Two-dimensional BN¹¹⁺ at a bond length of 0.3, odd in x: a lower bound from the local energy, built term by term

An electron moves in the xz plane around two fixed nuclei on the z axis: A, of charge 7, at z = −0.15, and B, of charge 5, at z = 0.15. Its distances are a from A and b from B. E is the lowest level that is odd in x. In atomic units, without the constant Coulomb energy between A and B,
  H = −∇²/2 + V, with V = −7/a − 5/b.
A large variational calculation gives E ≈ −24.6863 (computed), and the continuum for this symmetry starts at 0. The task is to prove a lower bound without a basis set.

Use the elliptic coordinates λ = 10(a + b)/3 and μ = 10(a − b)/3, and let p = λ² − μ², so that λ ≥ 1, −1 ≤ μ ≤ 1 and V = 40μ/(3p) − 80λ/p. The lowest state is unique and has no nodes beyond those that its symmetry forces, so it is χ times a function of λ and μ, where χ = x. As ∇²χ = 0, ∇²(χf) = χΔf, where Δf = ∇²f + 2∇χ·∇f/χ. Then
  |∇λ|² = 400(λ² − 1)/(9p), |∇μ|² = 400(1 − μ²)/(9p), ∇λ·∇μ = 0, Δλ = 400λ/(3p), Δμ = −400μ/(3p).

The local energy of φ = χ exp(−S) is
  W = Hφ/φ = V + ΔS/2 − |∇S|²/2.
For any state ψ of this form, integration by parts gives ⟨ψ|H − W|ψ⟩ = ∫|∇ψ − ψ∇φ/φ|²/2 ≥ 0, so E ≥ inf W (Barta's inequality). Here S must be finite inside the region. It may have cusps, but no kink across a line, which would add a delta function to W. W is concave in the coefficients of S, so optimizing them is a convex problem with one constraint for each configuration, and only a few constraints are active. Adding a multiple of f to S changes W at the rate Δf/2 − ∇S·∇f. It can raise the best bound by at most its coefficient times the sum of these rates, weighted by the active constraints' Lagrange multipliers. Limits are for ε → 0⁺. Where W diverges, the constraint is that its leading coefficient is not negative, and the rates are those of that coefficient. The rates use the printed coefficients. Multipliers and optimized values are only computed. The multipliers add up to 1, apart from those where W diverges, and negligible ones are left out. “Proved” means that W ≥ the bound, with its denominators cleared, was verified rigorously for all configurations by Bernstein subdivision. Proved bounds are rounded down, and the gaps and their percentages come from the bounds and E as printed.

Start with S = αλ + βμ, for which
  W = −200α²(λ² − 1)/(9p) − 200β²(1 − μ²)/(9p) + 40(5α − 6)λ/(3p) + 40(1 − 5β)μ/(3p).
With β = 0.2 and α = 1.2, E ≥ −32 is proved, which leaves a gap of 7.3 to the computed E.
At the optimum, the active constraints are:
  (1) λ = 3, μ = 1 (on the axis, 0.30 from B): W = −200α²/9 + 25α − 25β/3 − 85/3, multiplier 1
  (2) λ = 1, μ = ε − 1 (at A): εW → 100α/3 + 100β/3 − 140/3, multiplier 0.55
  (3) λ = 1 + ε, μ = 1 (at B): εW → 100α/3 − 100β/3 − 100/3, multiplier 0.3
Constraint (1) lies on μ = 1, where
  W = −200α²/9 + 40(1 − 5β)/(3(λ² − 1)) + 40(5α − 6)λ/(3(λ² − 1)).

Each new term comes from a scan of simple ones, with constants sized from the variational wave function. Every candidate in turn is added, with all the coefficients roughly optimized, and one is picked by how much of the gap it closes, with a penalty for a long Δf. The other candidates shown are sampled afterwards, favouring those that gain, but leaving out any that beat it or nearly tie. Pairs of the candidates shown are tried too, though some may be skipped. A pair is kept only if it looks clearly better than those tried that include the term picked and have no tiny coefficient. The search also tries dropping a term that it added earlier, or changing any constant in it. These tries are reported only when they are adopted.

Round 1. About 55 candidates are tried for a term γf, including these:
  f = λμ, Δf = 0.
  f = ln(4 + μ), Δf = (400(μ² − 1)/(4 + μ)² − 1200μ/(4 + μ))/(9p).
  f = μ², Δf = 800(1 − 4μ²)/(9p).
  f = 1/(4 + μ), Δf = (1200μ/(4 + μ)² + 800(1 − μ²)/(4 + μ)³)/(9p).
  f = ln(3 − μ²), Δf = (800(4μ² − 1)/(3 − μ²) + 1600(μ⁴ − μ²)/(3 − μ²)²)/(9p).
  f = ln(2 + λ²), Δf = (800(4λ² − 1)/(2 + λ²) + 1600(λ² − λ⁴)/(2 + λ²)²)/(9p).
With all the coefficients optimized again:
  f | rates at (1), (2), (3) | weighted sum | best γ | bound
  λμ | −53, 0, 0 | −53 | no gain (meaning under about 1% of what is left to gain)
  ln(4 + μ) | −1.7, 11, −6.7 | 2.3 | 4.8 | −25.7
  μ² | −17, −67, −67 | −74 | −0.14 | −25.3
  1/(4 + μ) | 0.33, −3.7, 1.3 | −1.3 | −9.6 | −26.0
  ln(3 − μ²) | 8.3, 33, 33 | 36 | 0.40 | −25.5
  ln(2 + λ²) | −18.0, 22.2, 22.2 | 0.87 | no gain
Keep μ², so that S = αλ + βμ + γμ².
With γ = −0.14, β = 0.218 and α = 1, E ≥ −25.32 is proved, which leaves a gap of 0.63.
At the optimum, the active constraints are:
  (1) λ = 2.01, μ = −0.39 (0.24 from A): multiplier 0.87
  (2) λ = 2, μ = 1 (on the axis, 0.15 from B): W = −200α²/9 + 400α/9 − 200β/9 − 400γ/9 − 440/9, multiplier 0.13

Round 2. About 50 candidates are tried for a term δf, including these:
  f = μ⁴, Δf = 1600(μ² − 2μ⁴)/(3p).
  f = λ², Δf = 800(4λ² − 1)/(9p). It makes ε²W → −800δ²/9 at λ = 1/ε + 1, μ = 0, so δ = 0.
  f = λ/(2 + λ), Δf = (1200λ/(2 + λ) + 400(2 − 5λ²)/(2 + λ)² + 800(λ³ − λ)/(2 + λ)³)/(9p).
  f = 1/λ, Δf = −400(2/λ³ + 1/λ)/(9p).
With all the coefficients optimized again:
  f | rates at (1), (2) | weighted sum | best δ | bound
  μ⁴ | 8.0, −89 | −4.6 | −0.0021 | −25.29
  λ/(2 + λ) | −1.1, −1.4 | −1.1 | −0.41 | −24.83
  1/λ | 4.4, 5.6 | 4.6 | 0.061 | −25.04
Keep λ/(2 + λ), so that S = αλ + βμ + γμ² + δλ/(2 + λ).
With δ = −0.415, γ = −0.14, β = 0.223 and α = 1.0354, E ≥ −24.839 is proved, which leaves a gap of 0.15.
At the optimum, the active constraints are:
  (1) λ = 2.52, μ = −0.39 (0.32 from A): multiplier 0.84
  (2) λ = 1.22, μ = −0.39 (0.12 from A): multiplier 0.14
  (3) λ = 1.2, μ = 1 (on the axis, 0.030 from B): multiplier 0.02

Round 3. About 45 candidates are tried for a term ηf, including these:
  f = μ⁴.
  f = 1/(1.3 + μ), Δf = (1200μ/(1.3 + μ)² + 800(1 − μ²)/(1.3 + μ)³)/(9p).
  f = ln(0.1 + μ²), Δf = (800(1 − 4μ²)/(0.1 + μ²) + 1600(μ⁴ − μ²)/(0.1 + μ²)²)/(9p).
  f = 1/(4 + μ).
With all the coefficients optimized again:
  f | rates at (1), (2), (3) | weighted sum | best η | bound
  μ⁴ | 5.0, 23, −610 | −4.8 | −0.0022 | −24.824
  1/(1.3 + μ) | 5.4, 25, 29 | 8.6 | 0.0045 | −24.795
  ln(0.1 + μ²) | −12, −54, −280 | −23 | −0.00099 | −24.812
  1/(4 + μ) | −0.038, −0.17, 6.1 | 0.066 | 2.0 | −24.706
Keep 1/(4 + μ), so that S = αλ + βμ + γμ² + δλ/(2 + λ) + η/(4 + μ).
With η = 2, δ = −0.425, γ = −0.16805, β = 0.34843 and α = 1.0324, E ≥ −24.7065 is proved, which leaves a gap of 0.020.
At the optimum, the active constraints are:
  (1) λ = 2.53, μ = 0.63 (0.29 from B): multiplier 0.4998
  (2) λ = 2.53, μ = −0.33 (0.33 from A): multiplier 0.32
  (3) λ = 1.22, μ = −0.34 (0.13 from A): multiplier 0.17
  (4) λ = 1.2, μ = −1 (on the axis, 0.030 from A): multiplier 0.01
  (5) λ = 1.2, μ = 0.6 (0.090 from B): multiplier 0.0002
Constraint (4) lies on μ = −1, where
  W = 200δλ/(3(2 + λ)(λ² − 1)) − 400δ/(9(2 + λ)²) − 200δλ²/(3(2 + λ)²(λ² − 1)) + 400δλ/(9(2 + λ)³) + 40(45β − 90γ − 5η − 9)/(27(λ² − 1)) + 40(5α − 6)λ/(3(λ² − 1)) − 200(α + δ/(2 + λ) − δλ/(2 + λ)²)²/9.

Round 4. About 40 candidates are tried for a term ζf, including these:
  f = μ/λ, Δf = −800(μ/λ³ + 2μ/λ)/(9p).
  f = μ/(1 + λ), Δf = (−1200μ/(1 + λ) − 1200λμ/(1 + λ)² + 800μ(λ² − 1)/(1 + λ)³)/(9p).
  f = μ²/(10 + λ), Δf = (800(1 − 4μ²)/(10 + λ) − 1200λμ²/(10 + λ)² + 800μ²(λ² − 1)/(10 + λ)³)/(9p).
  f = μ⁵, Δf = 2000(4μ³ − 7μ⁵)/(9p).
  f = 1/(1.3 + μ).
Two more from the sample are left out, because their weighted sums of rates are unreliable.
With all the coefficients optimized again:
  f | rates at (1), (2), (3), (4), (5) | weighted sum | best ζ | bound
  μ/λ | −0.15, −0.74, 13, 200, −49 | 3.9 | no gain
  μ/(1 + λ) | −0.88, −0.14, 6.0, 94, −23 | 1.5 | no gain
  μ²/(10 + λ) | −0.329, 0.431, 2.06, −28.1, −1.92 | 0.042 | no gain
  μ⁵ | 5.5, −2.2, −11, 760, 32 | 7.8 | 0.0011 | −24.6975
  1/(1.3 + μ) | 2.6, 5.3, 24, −1700, 14 | −9.9 | −0.00074 | −24.7008
Keep μ⁵, so that S = αλ + βμ + γμ² + δλ/(2 + λ) + η/(4 + μ) + ζμ⁵.
With ζ = 0.0011, η = 2.24, δ = −0.425, γ = −0.1714, β = 0.3633 and α = 1.03204, E ≥ −24.6981 is proved, which leaves a gap of 0.012.
At the optimum, the active constraints are:
  (1) λ = 2.53, μ = 0.43 (0.32 from B): multiplier 0.4
  (2) λ = 2.54, μ = −0.57 (0.30 from A): multiplier 0.38
  (3) λ = 1.22, μ = 0.43 (0.12 from B): multiplier 0.09
  (4) λ = 1.22, μ = −0.57 (0.098 from A): multiplier 0.09
  (5) λ = 2.5, μ = −1 (on the axis, 0.23 from A): multiplier 0.04

Round 5. About 40 candidates are tried for a term κf, including these:
  f = ln(λ² + μ²), Δf = 1600(1 + λ² + μ²)/(9(λ² + μ²)²).
  f = ln(1.3 − μ), Δf = (1200μ/(1.3 − μ) − 400(1 − μ²)/(1.3 − μ)²)/(9p).
  f = μ²/(10 + λ).
  f = ln(3 − μ²).
  f = ln(5 + λ²), Δf = (800(4λ² − 1)/(5 + λ²) + 1600(λ² − λ⁴)/(5 + λ²)²)/(9p).
  f = 1/λ², Δf = −800/(3λ⁴p).
  f = μ/λ.
With all the coefficients optimized again:
  f | rates at (1), (2), (3), (4), (5) | weighted sum | best κ | bound
  ln(λ² + μ²) | −14, −14, 60, 58, −16 | −0.94 | no gain
  ln(1.3 − μ) | 2.1, −3.1, 10, −16, −5.5 | −1.1 | −0.00062 | −24.6969
  μ²/(10 + λ) | 0.12, 0.021, 0.51, −0.18, −1.9 | 0.0097 | no gain
  ln(3 − μ²) | −0.75, −0.40, −3.6, −2.1, 13 | −0.45 | −0.0019 | −24.6968
  ln(5 + λ²) | −5.4, −5.6, 19, 21, −5.9 | −0.92 | −0.011 | −24.6931
  1/λ² | 4.2, 4.3, −29, −32, 5.0 | −2.0 | −0.00062 | −24.6969
  μ/λ | −0.285, −0.665, −29.9, 33.1, 0.274 | −0.068 | no gain
Keep ln(5 + λ²), so that S = αλ + βμ + γμ² + δλ/(2 + λ) + η/(4 + μ) + ζμ⁵ + κ ln(5 + λ²).
With κ = −0.01, ζ = 0.0011, η = 2.24, δ = −0.433, γ = −0.1714, β = 0.36327 and α = 1.0377, E ≥ −24.6934 is proved, which leaves a gap of 0.0071.
At the optimum, the active constraints are:
  (1) λ = 3.07, μ = −0.57 (0.38 from A): multiplier 0.46
  (2) λ = 1.49, μ = 0.43 (0.16 from B): multiplier 0.25
  (3) λ = 1.48, μ = −0.57 (0.14 from A): multiplier 0.17
  (4) λ = 3.08, μ = 0.43 (0.40 from B): multiplier 0.11
  (5) λ = 1.5, μ = −1 (on the axis, 0.075 from A): multiplier 0.01

Round 6. About 35 candidates are tried for a term νf, including these:
  f = ln(0.3 + μ²), Δf = (800(1 − 4μ²)/(0.3 + μ²) + 1600(μ⁴ − μ²)/(0.3 + μ²)²)/(9p).
  f = 1/λ.
  f = ln(1.3 − μ).
  f = λμ.
  f = 1/λ².
  f = ln(λ² + μ²).
  f = 1/(1.3 + μ).
With all the coefficients optimized again:
  f | rates at (1), (2), (3), (4), (5) | weighted sum | best ν | bound
  ln(0.3 + μ²) | −5.6, −19, −27, −4.3, −82 | −13 | −0.00017 | −24.6910
  1/λ | 3.4, −2.4, −2.9, 3.3, −3.4 | 0.8 | 0.0032 | −24.6908
  ln(1.3 − μ) | −2.1, 6.5, −10, 1.4, −23 | −1.1 | −0.00062 | −24.6925
  λμ | 20, −14, 6.8, −19, 43 | 5.2 | no gain
  1/λ² | 2.7, 2.2, 1.9, 2.6, 4.3 | 2.4 | 0.00090 | −24.6911
  ln(λ² + μ²) | −15.7, 19.9, 20.0, −15.7, −3.74 | −0.61 | no gain
  1/(1.3 + μ) | 2.9, 8.8, 14, 1.9, −590 | 0.22 | no gain
Keep 1/λ, so that S = αλ + βμ + γμ² + δλ/(2 + λ) + η/(4 + μ) + ζμ⁵ + κ ln(5 + λ²) + ν/λ.
With ν = 0.0032, κ = −0.016, ζ = 0.0011, η = 2.24, δ = −0.4224, γ = −0.17136, β = 0.36326 and α = 1.03982, E ≥ −24.691 is proved, which leaves a gap of 0.0047.

In all, S = 1.03982λ + 0.36326μ − 0.17136μ² − 0.4224λ/(2 + λ) + 2.24/(4 + μ) + 0.0011μ⁵ − 0.016 ln(5 + λ²) + 0.0032/λ
gives E ≥ −24.691. The gap is 0.064% of the first one, and 0.019% of the binding energy. Optimized, all the terms give −24.6908, and leaving out one that was added earlier would give:
  without μ²: −25.04
  without λ/(2 + λ): −24.861
  without 1/(4 + μ): −24.764
  without μ⁵: −24.6990
  without ln(5 + λ²): −24.6965